Quantum bond vibrations in a C₁₅H₁₁⁺ skeleton with one six-membered ring and two seven-membered rings

In a Su–Schrieffer–Heeger model without Coulomb terms, 14 π electrons in all, each of spin ½, move on 15 carbon atoms, bonded along 1–2–3–4–5–6–7–1, 4–15–14–13–12–11–5, 6–8–9–10–11. The one-electron matrix h has −t on each of the 17 bonds, and each t is the coordinate of its own untruncated oscillator, with the potential (t − 1)²/κ and the quantum ω. In units of an unstrained bond's hopping, κ = 0.5 and ω = 0.1. Enclose the ground energy E, counted from the free oscillators' zero-point energy.

Bounds are rounded outwards (lower ones down, upper ones up), and both terms of a bond's energy are rounded so as to lower it. The tables' gaps come from the printed numbers.

At t = 1, det(x + h) = (x³ + x² − 2x − 1)(x³ − x² − 2x + 1)(x⁹ − 12x⁷ + 47x⁵ − 69x³ − 4x² + 31x + 8). The occupied Hückel levels are −2.426, −1.804, −1.802, −1.322, −1.247, −1.107, −0.445, which before rounding give −20.305. A Lewis structure that doubles 2–3, 4–5, 6–7, 8–9, 10–11, 12–13, 14–15, at t = 1.5, gives E ≤ −7·2.5 = −17.5.

At any geometry the electrons' energy is at least −tr|X| − μ, with X = h − μ, and tr|X| ≤ tr(A + XA⁻¹X)/2 for every matrix A > 0. That is quadratic in the t's, so H lies above a set of softened harmonic oscillators. For μ = 0 and a diagonal A, each atom adds −A/2. A bond gains −ct², with c the mean of 1/A on its two atoms, and its ground energy is −c/(1 − κc) + (ω/2)(√(1 − κc) − 1).
A = 2, as in McClelland's bound, gives E ≥ −15·1 − 17(0.6667 + 0.0067) = −26.4478. Better, take A = 1.9 on the eleven atoms with two bonds and 2.3 on the four atoms with three bonds:
eight bonds of type 2–2: c = 10/19, 1 − κc = 14/19, energy −0.7143 − 0.0071
six bonds of type 2–3: c = 210/437, 1 − κc = 332/437, energy −0.6326 − 0.0065
three bonds of type 3–3: c = 10/23, 1 − κc = 18/23, energy −0.5556 − 0.0058
So E ≥ −(11·1.9 + 4·2.3)/2 − 8·0.7214 − 6·0.6391 − 3·0.5614 = −26.34.

From above, relaxing the bonds to t = 1 + κp, with p the bond order, moves the levels to −3.11, −2.36, −2.36, −1.73, −1.62, −1.44, −0.64, at an elastic cost of 3.113. From the unrounded levels, that determinant gives E ≤ −23.407, and mixing in states with one phonon and one electron–hole pair gives E ≤ −23.452 (20 ms). The unrounded levels' HOMO–LUMO gap goes from 0.751 to 1.037. The tables give upper minus lower bound relative to the upper bound's gain over Hückel, here 3.147. The choice A = |X|, with μ at the Fermi level, makes the inequality exact at one geometry. At the relaxed one its diagonal is 1.73, 1.71, 1.67, 1.99, 1.95, 2.03, 1.65, 1.68, 1.78, 1.68, 2.03, 1.65, 1.73, 1.71, 1.67. The first two rows are worked above, and each later bound is a separate certificate with a full matrix A.
A | E ≥ | gap
a number | −26.4478 | 95%
by number of bonds | −26.34 | 92%
|X| with every t ≈ 1.30 | −23.644 | 6.1%
|X| at the relaxed geometry | −23.594 | 4.5%
optimized (30 ms) | −23.589 | 4.4%

At the relaxed geometry the comparison potential touches the true one and is convex, so for classical nuclei that geometry is the global minimum (to 10⁻⁶ in energy). The optimized A leaves frequencies of 0.69 to 0.88 times ω. Against the determinant it loses 0.182, 1.5% of that in the potential's minimum and 98.5% in zero-point energy, while the phonon admixture gains 0.045. Uncertified:
bonds | Hückel p | relaxed t | mean t in the lower bound
1–2, 13–14 | 0.57 | 1.27 | 1.27
1–7, 12–13 | 0.73 | 1.38 | 1.37
2–3, 14–15 | 0.72 | 1.37 | 1.36
3–4, 4–15 | 0.53 | 1.26 | 1.26
4–5 | 0.52 | 1.26 | 1.26
5–6, 5–11 | 0.51 | 1.25 | 1.25
6–7, 11–12 | 0.50 | 1.24 | 1.24
6–8, 10–11 | 0.60 | 1.30 | 1.30
8–9, 9–10 | 0.67 | 1.33 | 1.33

one change | range of relaxed t | E ≥, relaxed A | E ≥, optimized A | E ≤ | gap
ω = 0.03 | as above | −23.464 | −23.463 | −23.421 | 1.3%
ω = 0.3 | as above | −23.964 | −23.937 | −23.529 | 13%
ω = 0.5 | as above | −24.334 | −24.269 | −23.593 | 21%
ω = 1 | as above | −25.259 | −25.050 | −23.720 | 39%
κ = 0.1 | 1.05 to 1.07 | −20.967 | −20.966 | −20.935 | 4.9%
κ = 0.2 | 1.10 to 1.15 | −21.626 | −21.625 | −21.564 | 4.8%
κ = 0.3 | 1.15 to 1.22 | −22.283 | −22.281 | −22.194 | 4.6%
κ = 1.2 | 1.53 to 1.95 | −28.169 | −28.152 | −27.865 | 3.8%
κ = 1.5 | 1.65 to 2.21 | unstable | −30.111 | −29.764 | 3.7%